Young-diagram inequalities for an SU(3) strip with four sites and one triangle per cell

For each n ∈ ℤ, the sites aₙ, bₙ, cₙ and dₙ have three states (colours), P swaps two sites, and

H = Σₙ [P(aₙ, bₙ) + P(bₙ, cₙ) + P(aₙ, cₙ) + P(bₙ, dₙ) + P(dₙ, bₙ₊₁)].

Bound the ground-state energy per cell, e, in exact rationals.

Bounds and percentage ranges are rounded outwards (lower ends down, upper ends up), but values after ≈ are rounded to the nearest. The gap and percentages come from the printed bounds.

Averaged over n, let x = ⟨P(aₙ, bₙ) + P(bₙ, cₙ)⟩/2, y = ⟨P(aₙ, cₙ)⟩ and z = ⟨P(bₙ, dₙ) + P(dₙ, bₙ₊₁)⟩/2, so that e = 2x + y + 2z. A block here is two groups of sites, with one coupling inside each and one between them. The sum P(A) of all swaps in a group equals Σ(column − row) over the boxes of its Young diagram, which has at most three rows and is written by row lengths. The swaps across are P(A; B) = P(A ∪ B) − P(A) − P(B), and α⊗β → γ gives the diagrams of A, B and A ∪ B. A block's lowest level, averaged over its images under the lattice's symmetries, is a linear inequality on the means, and a linear program combines these.

Single bonds give x ≥ −1, y ≥ −1 and z ≥ −1, so e ≥ −2 − 1 − 2 = −5. Such blocks of three gain nothing in x, y and z alone.

Blocks of four sites:
- P(a₁, c₁, d₁; b₁) is least for [21]⊗[1] → [211], at −2 − 0 = −2, so 2x + z ≥ −2 (the last optimum had −3).
- P(d₁, a₂, d₂; b₂) is least for [21]⊗[1] → [211], at −2 − 0 = −2, so x + 2z ≥ −2 (was −3).
Then e = (2/3)(2x + z) + (2/3)(x + 2z) + y ≥ −4/3 − 4/3 − 1 = −11/3 ≈ −3.6667. An optimal point is x = −2/3, y = −1, z = −2/3.

Blocks of five sites:
- P(d₁, a₂, c₂, d₂; b₂) is least for [22]⊗[1] → [221], at −2 − 0 = −2, tied with [31]⊗[1] → [311], so x + z ≥ −1 (was −4/3).
Then e = 2(x + z) + y ≥ −2 − 1 = −3. An optimal point is x = 0, y = −1, z = −1. Such blocks of six gain nothing in x, y and z alone.

All two-group blocks of up to six among seven consecutive sites (ordered a₁, b₁, c₁, d₁, a₂, …), with 12 unknowns, stay at −3.

From above, take products of antisymmetrized blocks. A swap is −1 inside one, and between blocks its mean is the chance of equal colours. Periods of 1, 2 and 3 cells were searched.
- Single sites, repeated every cell: give colour 1 to a₁, d₁, colour 2 to b₁ and colour 3 to c₁. Then x = 0, y = 0 and z = 0, so e ≤ 0.
- Pairs, repeated every three cells: antisymmetrize a₁c₁ in colours {1, 2}, b₁d₁ in colours {1, 3}, a₂c₂ in colours {1, 3}, d₂b₃ in colours {1, 3} and a₃c₃ in colours {1, 2}; give colour 2 to b₂, d₃. Then x = (4×1/4 + 2×0)/6 = 1/6, y = −1 and z = (−2×1 + 4×0)/6 = −1/3, so e ≤ −4/3 ≈ −1.3333.
- Up to three sites, repeated every cell: antisymmetrize a₁b₁c₁ in a singlet; give colour 1 to d₁. Then x = −1, y = −1 and z = 1/3, so e ≤ −7/3 ≈ −2.3333.

Numerically, weighted clusters of 9 sites certify e ≥ −2.986 (0.4 s for the best cluster tried), and a matrix-product state of bond dimension 32 certifies e ≤ −2.972 (3 s). The gap between the rational bounds −3 and −7/3 is 0.667, about 14% of the best upper bound's depth below the infinite-temperature energy of 5/3. By the numerical bounds, the rational lower bound's own error is 2 to 5% of that gap.

The matrix-product state has x = −0.7708, y = −1.0000 and z = −0.2156 (uncertified). Its excess over −3, which includes its own error, is the sum of each inequality's slack times its multiplier:

inequality | slack | multiplier | product
x + z ≥ −1 | 0.0136 | 2 | 0.0272
y ≥ −1 | 0.0000 | 1 | 0.0000

These products, from the rounded means, add up to 0.0272.

With coupling J on the z bonds, e = 2x + y + 2Jz. The inequalities above give:

J | optimal x, y, z | e ≥
0 to 1 | −1, −1, 0 | −3
1 to 4 | 0, −1, −1 | −1 − 2J